The cost of spin 18 in Sn¹²⁺

In atomic units and in the continuum, 38 electrons around a fixed charge 50 have H = Σ (pᵢ²/2 − 50/rᵢ) + Σ 1/rᵢⱼ, with 703 pairs. E is the lowest energy, and E′ the lowest with 37 spins up and 1 down (total spin at least 18). Bound Δ = E′ − E.

Final and intermediate bounds are rounded outwards (lower ones down, upper ones up), with their coefficients rounded in the safe direction. Percentages come from the printed numbers.

1. Bare shells. Each spin has n² places at −1250/n². Freely filled, the shells hold 2, 8, 18, 10. At spin 18 they hold 1, 4, 9, 16, 7 up and 1 down. Without repulsion,
E ≥ −1250·(2 + 8/4 + 18/9 + 10/16) = −33125/4 ≥ −8282,
E′ ≥ −1250·(2 + 4/4 + 9/9 + 16/16 + 7/25) = −6600.

2. Screened shells. Let v = δ/(e^(δr) − 1). Lowering the centrifugal 1/r² to v² + δv makes −50v solvable (Eckart), with levels −(50/n − nδ/2)²/2 for all ℓ < n. Once n²δ ≥ 100 a level counts as 0, which is higher. The two fillings give at least
S = −(50 − δ/2)² − 4(25 − δ)² − 9(50/3 − 3δ/2)² = −7500 + 700δ − 49δ²/2, if δ ≥ 25/4, which unbinds n = 4 and leaves 10 of the 38 at zero energy;
S′ = −(50 − δ/2)² − 2(25 − δ)² − (9/2)(50/3 − 3δ/2)² − 8(25/2 − 2δ)² = −6250 + 775δ − 355δ²/8, if δ ≥ 4, which unbinds n = 5 and leaves 7 of the 38 at zero energy.
A cloud with potential Q(1/r − v) turns p²/2 − 50/r into Q/50 of the screened operator plus 1 − Q/50 of the bare one, and each is filled separately.

3. Onsager's inequality. The kernel (1 − e^(−μr))/r < 1/r is positive definite, and completing its square about a potential u(r)/r with u(0) = 0 gives Σ 1/rᵢⱼ ≥ Σ u(rᵢ)/rᵢ − ½∫(u′² + u″²/μ²)dr − 19μ. For u = Q(1 − rv) the integral term is Q²(δ + δ³/(5μ²))(15 − π²)/36, and (15 − π²)/36 < 1/7. Here and below, the rows show each energy's best Q from a scan of integers, and one other.
Q = 38, μ = 1.6δ: E ≥ (19/25)S − (6/25)·8282 − (1444/7 + 1444/(35·1.6²) + 38·1.6/2)δ ≥ −7688 + 279.1δ − 18.62δ², at least −6643 for δ = 7.5.
Q = 43, μ = 1.8δ: E ≥ (43/50)S − (7/50)·8282 − (1849/7 + 1849/(35·1.8²) + 38·1.8/2)δ ≥ −7610 + 287.3δ − 21.07δ², at least −6631 for δ = 6.8.
Q = 38, μ = 1.6δ: E′ ≥ (19/25)S′ − (6/25)·6600 − (1444/7 + 1444/(35·1.6²) + 38·1.6/2)δ ≥ −6334 + 336.1δ − 33.73δ², at least −5497 for δ = 5.
Q = 42, μ = 1.7δ: E′ ≥ (21/25)S′ − (4/25)·6600 − (1764/7 + 1764/(35·1.7²) + 38·1.7/2)δ ≥ −6306 + 349.2δ − 37.28δ², at least −5489 for δ = 4.7.

4. Trial states. For this bound, take the fillings 1s² 2p⁶ 2s² 3d¹⁰ 3s² 3p⁶ 4f¹⁰ and 1s² 2p³ 2s¹ 3d⁵ 3s¹ 3p³ 4f⁷ 4s¹ 4p³ 4d⁵ 5g⁷, which needn't be the atom's own. Average over determinants and drop exchange. By Newton's theorem each pair repels by at most ⟨1/r⟩ of its later member, so each subshell sees a point charge Z* and can be hydrogenic. Within a nodeless one there is a further factor 1 − C(4n, 2n)/16ⁿ, at most 5/8 for 1s, 0.73 for 2p, 0.78 for 3d, 0.81 for 4f and 0.83 for 5g. Some combination of hydrogenic 3d and 4d is orthogonal to the 3d already chosen, and serves as 4d with energy at most −Z*²/32; likewise for 2s, 3s, 3p, 4s and 4p.
1s²: Z* = 50 − 5/16 = 49.6875, energy −2·49.6875²/2 ≤ −2468
2p⁶: Z* = 50 − 2 − 2.5·0.73 = 46.175, energy −6·46.175²/8 ≤ −1599
2s²: Z* = 50 − 8 − 0.5 = 41.5, energy −2·41.5²/8 ≤ −430
3d¹⁰: Z* = 50 − 10 − 4.5·0.78 = 36.49, energy −10·36.49²/18 ≤ −739
3s²: Z* = 50 − 20 − 0.5 = 29.5, energy −2·29.5²/18 ≤ −96
3p⁶: Z* = 50 − 22 − 2.5 = 25.5, energy −6·25.5²/18 ≤ −216
4f¹⁰: Z* = 50 − 28 − 4.5·0.81 = 18.355, energy −10·18.355²/32 ≤ −105
The sum gives E ≤ −5653.
1s²: Z* = 50 − 5/16 = 49.6875, energy −2·49.6875²/2 ≤ −2468
2p³ (3↑, 0↓): Z* = 50 − 2 − 0.73 = 47.27, energy −3·47.27²/8 ≤ −837
2s¹ (1↑, 0↓): Z* = 50 − 5 = 45, energy −45²/8 ≤ −253
3d⁵ (5↑, 0↓): Z* = 50 − 6 − 2·0.78 = 42.44, energy −5·42.44²/18 ≤ −500
3s¹ (1↑, 0↓): Z* = 50 − 11 = 39, energy −39²/18 ≤ −84
3p³ (3↑, 0↓): Z* = 50 − 12 − 1 = 37, energy −3·37²/18 ≤ −228
4f⁷ (7↑, 0↓): Z* = 50 − 15 − 3·0.81 = 32.57, energy −7·32.57²/32 ≤ −232
4s¹ (1↑, 0↓): Z* = 50 − 22 = 28, energy −28²/32 ≤ −24
4p³ (3↑, 0↓): Z* = 50 − 23 − 1 = 26, energy −3·26²/32 ≤ −63
4d⁵ (5↑, 0↓): Z* = 50 − 26 − 2 = 22, energy −5·22²/32 ≤ −75
5g⁷ (7↑, 0↓): Z* = 50 − 31 − 3·0.83 = 16.51, energy −7·16.51²/50 ≤ −38
The sum gives E′ ≤ −4802.

Result: Δ ≥ 5653 − 5489 = 164 and Δ ≤ 6631 − 4802 = 1829. So the ground state of Sn¹²⁺ has spin at most 17. The bare shells alone give Δ ≥ −947, so the proof needs the screening. The interval from 164 to 1829 is 99.0% as wide as the bare value of Δ, which step 1 puts at 8282 − 6600 = 1682. A numerical mean field gives −5975 and −5030, so Δ ≈ 945 (uncertified).

Second case. The cost of spin 17 in Nd²²⁺. 38 electrons around a fixed charge 60 have H = Σ (pᵢ²/2 − 60/rᵢ) + Σ 1/rᵢⱼ, with 703 pairs. E is the lowest energy, and E′ the lowest with 36 spins up and 2 down (total spin at least 17).

1. Bare shells. Each spin has n² places at −1800/n². Freely filled, the shells hold 2, 8, 18, 10. At spin 17 they hold 1, 4, 9, 16, 6 up and 1, 1 down. Without repulsion,
E ≥ −1800·(2 + 8/4 + 18/9 + 10/16) = −11925,
E′ ≥ −1800·(2 + 5/4 + 9/9 + 16/16 + 6/25) = −9882.

2. Screened shells. The two fillings give at least
S = −(60 − δ/2)² − 4(30 − δ)² − 9(20 − 3δ/2)² = −10800 + 840δ − 49δ²/2, if δ ≥ 15/2, which unbinds n = 4 and leaves 10 of the 38 at zero energy;
S′ = −(60 − δ/2)² − (5/2)(30 − δ)² − (9/2)(20 − 3δ/2)² − 8(15 − 2δ)² = −9450 + 960δ − 359δ²/8, if δ ≥ 4.8, which unbinds n = 5 and leaves 6 of the 38 at zero energy.

3. Onsager's inequality. The kernel (1 − e^(−μr))/r < 1/r is positive definite, and completing its square about a potential u(r)/r with u(0) = 0 gives Σ 1/rᵢⱼ ≥ Σ u(rᵢ)/rᵢ − ½∫(u′² + u″²/μ²)dr − 19μ.
Q = 38, μ = 1.6δ: E ≥ (19/30)S − (11/30)·11925 − (1444/7 + 1444/(35·1.6²) + 38·1.6/2)δ ≥ −11213 + 279.1δ − 15.52δ², at least −9959 for δ = 9.
Q = 43, μ = 1.8δ: E ≥ (43/60)S − (17/60)·11925 − (1849/7 + 1849/(35·1.8²) + 38·1.8/2)δ ≥ −11119 + 287.3δ − 17.56δ², at least −9944 for δ = 8.2.
Q = 38, μ = 1.6δ: E′ ≥ (19/30)S′ − (11/30)·9882 − (1444/7 + 1444/(35·1.6²) + 38·1.6/2)δ ≥ −9609 + 355.1δ − 28.43δ², at least −8501 for δ = 6.2.
Q = 42, μ = 1.7δ: E′ ≥ (7/10)S′ − (3/10)·9882 − (1764/7 + 1764/(35·1.7²) + 38·1.7/2)δ ≥ −9580 + 370.2δ − 31.42δ², at least −8490 for δ = 5.9.

4. Trial states.
1s²: Z* = 60 − 5/16 = 59.6875, energy −2·59.6875²/2 ≤ −3562
2p⁶: Z* = 60 − 2 − 2.5·0.73 = 56.175, energy −6·56.175²/8 ≤ −2366
2s²: Z* = 60 − 8 − 0.5 = 51.5, energy −2·51.5²/8 ≤ −663
3d¹⁰: Z* = 60 − 10 − 4.5·0.78 = 46.49, energy −10·46.49²/18 ≤ −1200
3s²: Z* = 60 − 20 − 0.5 = 39.5, energy −2·39.5²/18 ≤ −173
3p⁶: Z* = 60 − 22 − 2.5 = 35.5, energy −6·35.5²/18 ≤ −420
4f¹⁰: Z* = 60 − 28 − 4.5·0.81 = 28.355, energy −10·28.355²/32 ≤ −251
The sum gives E ≤ −8635.
1s²: Z* = 60 − 5/16 = 59.6875, energy −2·59.6875²/2 ≤ −3562
2p⁴ (3↑, 1↓): Z* = 60 − 2 − 1.5·0.73 = 56.905, energy −4·56.905²/8 ≤ −1619
2s¹ (1↑, 0↓): Z* = 60 − 6 = 54, energy −54²/8 ≤ −364
3d⁵ (5↑, 0↓): Z* = 60 − 7 − 2·0.78 = 51.44, energy −5·51.44²/18 ≤ −735
3s¹ (1↑, 0↓): Z* = 60 − 12 = 48, energy −48²/18 = −128
3p³ (3↑, 0↓): Z* = 60 − 13 − 1 = 46, energy −3·46²/18 ≤ −352
4f⁷ (7↑, 0↓): Z* = 60 − 16 − 3·0.81 = 41.57, energy −7·41.57²/32 ≤ −378
4s¹ (1↑, 0↓): Z* = 60 − 23 = 37, energy −37²/32 ≤ −42
4p³ (3↑, 0↓): Z* = 60 − 24 − 1 = 35, energy −3·35²/32 ≤ −114
4d⁵ (5↑, 0↓): Z* = 60 − 27 − 2 = 31, energy −5·31²/32 ≤ −150
5g⁶ (6↑, 0↓): Z* = 60 − 32 − 2.5·0.83 = 25.925, energy −6·25.925²/50 ≤ −80
The sum gives E′ ≤ −7524.

Result: Δ ≥ 8635 − 8490 = 145 and Δ ≤ 9944 − 7524 = 2420. So the ground state of Nd²²⁺ has spin at most 16. The bare shells alone give Δ ≥ −1247, so the proof needs the screening. The interval from 145 to 2420 is 111% as wide as the bare value of Δ, which step 1 puts at 11925 − 9882 = 2043. A numerical mean field gives −9078 and −7844, so Δ ≈ 1234 (uncertified).